The order of the low levels of FHe⁹⁺ at R = 1.25 bohr

Two electrons move in the continuum around fixed nuclei: F and He are a distance R apart, where R = 1.25. In atomic units Ĥ = h₁ + h₂ + 1/r₁₂, with h = −∇²/2 − 9/r_F − 2/r_He. Energies omit the nuclear repulsion, 18/1.25 = 14.4. The point group is C∞v, of whose rotations about the z axis only multiples of 45° are used to sort the states. Levels are numbered 1¹Σ⁺, 2¹Σ⁺, … in each sector. How much of their order can be proved?

Bounds are rounded outwards (lower ones down, upper ones up). Gaps come from the printed numbers.

The states of h below −5 are counted by the eigenvalues above 1 of its Birman–Schwinger kernel. Expanding that in 1300 Sturmians, with a bound on the rest, shows that eigenvalue number 15 is at most 0.942, so there are only 14: 6×σ + 3×π + δ. Gaussian orbitals |i⟩ approximate those, and 6×σ + 3×π + δ more allow for correlation. Bounds on their residuals prove h ≥ Σ eᵢ|i⟩⟨i| − 5(1 − P), where P projects on all 28. These are the main ones used below, with their radius about the centre of charge, their mean inverse distance from each kind of centre (which shows where they sit) and their e:

orbital | √⟨r²⟩ | ⟨1/r_F⟩ | ⟨1/r_He⟩ | e
1σ | 0.297 | 9.00 | 0.80 | −42.108
2σ | 0.598 | 2.13 | 1.20 | −12.341
1π | 0.637 | 2.26 | 0.78 | −11.665
3σ | 0.798 | 2.28 | 0.63 | −11.375
4σ | 1.1 | 1.13 | 2.33 | −8.128
2π | 1.2 | 1.05 | 0.99 | −6.305

Without repulsion a configuration has its bare energy, the sum of its e. A state with an electron outside P is only known to lie above −42.108 − 5 = −47.108, a ceiling on every bound from these orbitals. Bazley's projection restores part of the repulsion: by Cauchy–Schwarz, 1/r₁₂ is at least the operator that is (Q r₁₂ Q)⁻¹ on a set Q of configurations and 0 elsewhere, so that replacement lowers every level. Here Q holds all 784 products, and the true Ĥ in the same space gives upper bounds (5.4 s). Each gap is relative to the level's distance below the one-electron ion at −42.100.

level | leading configuration (uncertified) | its bare energy | lower | upper | gap
1¹Σ⁺ | (1σ)² over 99% | −42.108 − 42.108 = −84.216 | −79.127 | −78.723 | 1.1%
1³Σ⁺ | 1σ 2σ 96% | −42.108 − 12.341 = −54.449 | −52.754 | −52.730 | 0.23%
2¹Σ⁺ | 1σ 2σ 96% | −42.108 − 12.341 = −54.449 | −52.556 | −52.491 | 0.63%
1³Π | 1σ 1π 99% | −42.108 − 11.665 = −53.773 | −51.824 | −51.795 | 0.30%
2³Σ⁺ | 1σ 3σ 97% | −42.108 − 11.375 = −53.483 | −51.685 | −51.659 | 0.27%
1¹Π | 1σ 1π 98% | −42.108 − 11.665 = −53.773 | −51.631 | −51.561 | 0.74%
3¹Σ⁺ | 1σ 3σ 97% | −42.108 − 11.375 = −53.483 | −51.449 | −51.371 | 0.84%
3³Σ⁺ | 1σ 4σ 98% | −42.108 − 8.128 = −50.236 | −49.215 | −49.163 | 0.74%
4¹Σ⁺ | 1σ 4σ 97% | −42.108 − 8.128 = −50.236 | −49.142 | −49.063 | 1.1%
2³Π | 1σ 2π over 99% | −42.108 − 6.305 = −48.413 | −47.450 | −47.382 | 1.3%
2¹Π | 1σ 2π 99% | −42.108 − 6.305 = −48.413 | −47.428 | −47.350 | 1.5%

The same calculation puts every other level at −47.108 or above, so exactly 4·1 + 2·2 + 3·3 + 2·6 = 29 states lie lower, counting each level's spin and spatial degeneracy. The proved order is 1¹Σ⁺ < 1³Σ⁺ < 2¹Σ⁺ < 1³Π < 2³Σ⁺ < 1¹Π < 3¹Σ⁺ < 3³Σ⁺ < 4¹Σ⁺ < {2³Π, 2¹Π}, with overlapping enclosures in braces. Repulsion puts 2³Σ⁺ below 1¹Π, although 1σ 3σ starts 0.290 above 1σ 1π.

Separate Temple–Lehmann bounds with correlated Gaussians narrow 1¹Σ⁺ to [−78.7331450, −78.7330879], 1³Σ⁺ to [−52.73605, −52.73342], 2¹Σ⁺ to [−52.5015, −52.4956], 1³Π to [−51.80061, −51.79836], 3¹Σ⁺ to [−51.3846, −51.3774] and 4¹Σ⁺ to [−49.120, −49.089].

Where one configuration makes up at least half of both a triplet and a singlet of the same symmetry, the best of these enclosures test Hund's rule. The means are those of the pure configuration in each spin:

configuration | levels | ⟨r₁₂⟩ | ⟨1/r₁₂⟩ | singlet − triplet | lower level
1σ 2σ | 1³Σ⁺, 2¹Σ⁺ | 0.675, 0.656 | 1.80, 2.11 | [0.23192, 0.24045] | triplet
1σ 1π | 1³Π, 1¹Π | 0.595, 0.564 | 2.04, 2.35 | [0.16736, 0.23961] | triplet
1σ 3σ | 2³Σ⁺, 3¹Σ⁺ | 0.647, 0.628 | 1.85, 2.22 | [0.2744, 0.3076] | triplet
1σ 4σ | 3³Σ⁺, 4¹Σ⁺ | 1.20, 1.20 | 1.04, 1.13 | [0.043, 0.126] | triplet
1σ 2π | 2³Π, 2¹Π | 1.18, 1.18 | 1.02, 1.06 | [−0.046, 0.100] | undecided